Local-energy lower bounds in the ¹S sector of (p̄, p̄, t)

Particles 1 and 2 are antiprotons of mass 1, and 3 is a triton of mass 2.994, idealized as nonrelativistic point charges in continuous space. With ħ, e and the antiproton's mass set to 1,
H = p₁²/2 + p₂²/2 + p₃²/5.988 − 1/r₁ − 1/r₂ + 1/r₁₂,
where r₁ and r₂ are measured from particle 3 and p₃ = −p₁ − p₂.
The ¹S sector has L = 0, even parity and symmetry in the positions of 1 and 2. Its continuum starts at E∞ = −0.37481221…, the 1s energy of (p̄, t), whose reduced mass is about 0.7496. Bound the bottom E₁ of its spectrum from below without knowing any higher level, with gaps relative to |E∞|.

Bounds and the final range are rounded outwards (lower ends down, upper ends up). Gaps come from the printed numbers.

Barta's inequality. Take φ = exp(−S), which needn't be normalizable. Writing ψ = φf gives ⟨H⟩ = ∫ |φ|² Σᵢ|∇ᵢf|²/(2mᵢ) + ⟨Hφ/φ⟩, so E₁ is at least the infimum of the local energy Hφ/φ = V + Σᵢ(ΔᵢS − |∇ᵢS|²)/(2mᵢ). The poles of the potential V cancel if S's slope in each distance is exactly that pair's reduced mass times its attraction, here (1497/1997) × 1 and −0.5 × 1. That gives S₀ ≈ 0.749624r₁ + 0.749624r₂ − 0.5r₁₂ and, with θᵢ the angle at particle i,
Hφ/φ ≈ −1.000 + 0.375 cos θ₁ + 0.375 cos θ₂ − 0.188 cos θ₃.
This is least on a straight line, since a stationary triangle would need all three cosines' coefficients to share a strict sign. With particle 1, 2 or 3 in the middle it is −1.188, −1.188 or −0.062, so E₁ ≥ −1.188. Dropping the repulsion and p₃² gives −1, which is better. From above, 154 Hylleraas terms give E₁ ≤ −0.39194.

Cubic corrections. Take S = S₀ + P/(ℓ² + r₁² + r₂²) with ℓ = 4, where the cubic P leaves those slopes unchanged wherever two particles meet. Hφ/φ is concave in P, so the best P solves a convex problem. Its terms were dropped one at a time, always the one least missed on a sample of triangles. The table admits them in the reverse order, and gives the best bound so far:
term added | E₁ ≥ | gap/|E∞|
r₁₂² | −1.188 | 2.1
(r₁ + r₂)(r₁r₂ − r₁₂²) | −0.893 | 1.3
(r₁³ + r₂³) | −0.737 | 0.92
r₁₂³ | −0.716 | 0.86
[r₁r₂(r₁ + r₂ − r₁₂) + r₁₂(r₁² + r₂²)/2] | −0.63 | 0.64
(r₁² + r₂²) | −0.595 | 0.54
With all the terms, ℓ = 0.9 gives −0.695, ℓ = 2 gives −0.634 and ℓ = 10 gives −0.73.

Certificates. Clearing denominators turns Hφ/φ − E into a polynomial of degree 11, and its Bernstein coefficients are checked to be nonnegative on boxes of size and shape that cover all triangles, however large. With P's coefficients rounded, which can cost a little,
P = 1.3r₁₂² − 0.26(r₁ + r₂)(r₁r₂ − r₁₂²) proves E₁ ≥ −0.897;
P = 1.6r₁₂² − 0.32(r₁³ + r₂³) − 0.11(r₁ + r₂)(r₁r₂ − r₁₂²) proves E₁ ≥ −0.744;
P = 0.91(r₁² + r₂²) + 1.2r₁₂² − 0.63(r₁³ + r₂³) − 0.32r₁₂³ − 0.51(r₁ + r₂)(r₁r₂ − r₁₂²) + 0.55[r₁r₂(r₁ + r₂ − r₁₂) + r₁₂(r₁² + r₂²)/2] proves E₁ ≥ −0.597. On a few triangles, the local energy of S₀ compares as follows with that for the last P, whose three parts use the unrounded slopes:
r₁, r₂, r₁₂ | Hφ/φ for S₀ | S's three slopes | V | terms linear in S | quadratic term | Hφ/φ
1, 2, 1 | −1.19 | 0.751, 0.607, −0.273 | −0.500 | 0.884 | −0.888 | −0.504
1, 2, 3 | −0.06 | 0.830, 0.726, −0.118 | −1.1667 | 1.4743 | −0.4391 | −0.1315
1, 5, 4 | −1.19 | 0.754, 0.195, 0.0505 | −0.95 | 1.03 | −0.43 | −0.35
1, 5, 6 | −0.06 | 0.841, 0.285, −9.52e-4 | −1.03 | 1.16 | −0.44 | −0.31
2, 3, 4 | −0.37 | 0.699, 0.505, 0.0143 | −0.58 | 0.51 | −0.48 | −0.55
4, 5, 1 | −1.19 | 0.561, 0.350, −0.309 | 0.55 | −0.27 | −0.52 | −0.24

What holds the cubic bound down at ℓ = 4. The dual optimum (uncertified) is a distribution over the triangles where Hφ/φ is least, here with r₁ ≤ r₂. Each row merges nearby triangles and shows the heaviest:
weight | r₁, r₂, r₁₂
52% | 2.98, 2.98, 5.06
19% | 1.13, 1.13, ≈ 0 (flat)
12% | infinitely large, as ≈ 0 : 1.00 : 1.00 (flat)
9% | infinitely large, as 1.00 : 1.00 : ≈ 0 (flat)
8% | ≈ 0, 2.61, 2.61 (flat)
< 1% | all others

Higher degrees. Take S = S₀ + P/(ℓ² + r₁² + r₂²)ⁿ, with P of degree 2n + 1 and ℓ from a coarse scan:
n | coefficients | ℓ | E₁ ≥ | gap/|E∞| | seconds
1 | 6 | 4 | −0.595 | 0.54 | 0.7
2 | 23 | 4 | −0.4286 | 0.098 | 3
3 | 55 | 3 | −0.40007 | 0.022 | 10
4 | 106 | 3 | −0.39368 | 0.0046 | 40
So −0.39368 ≤ E₁ ≤ −0.39194. The binding energy lies between 0.01712 and 0.01887.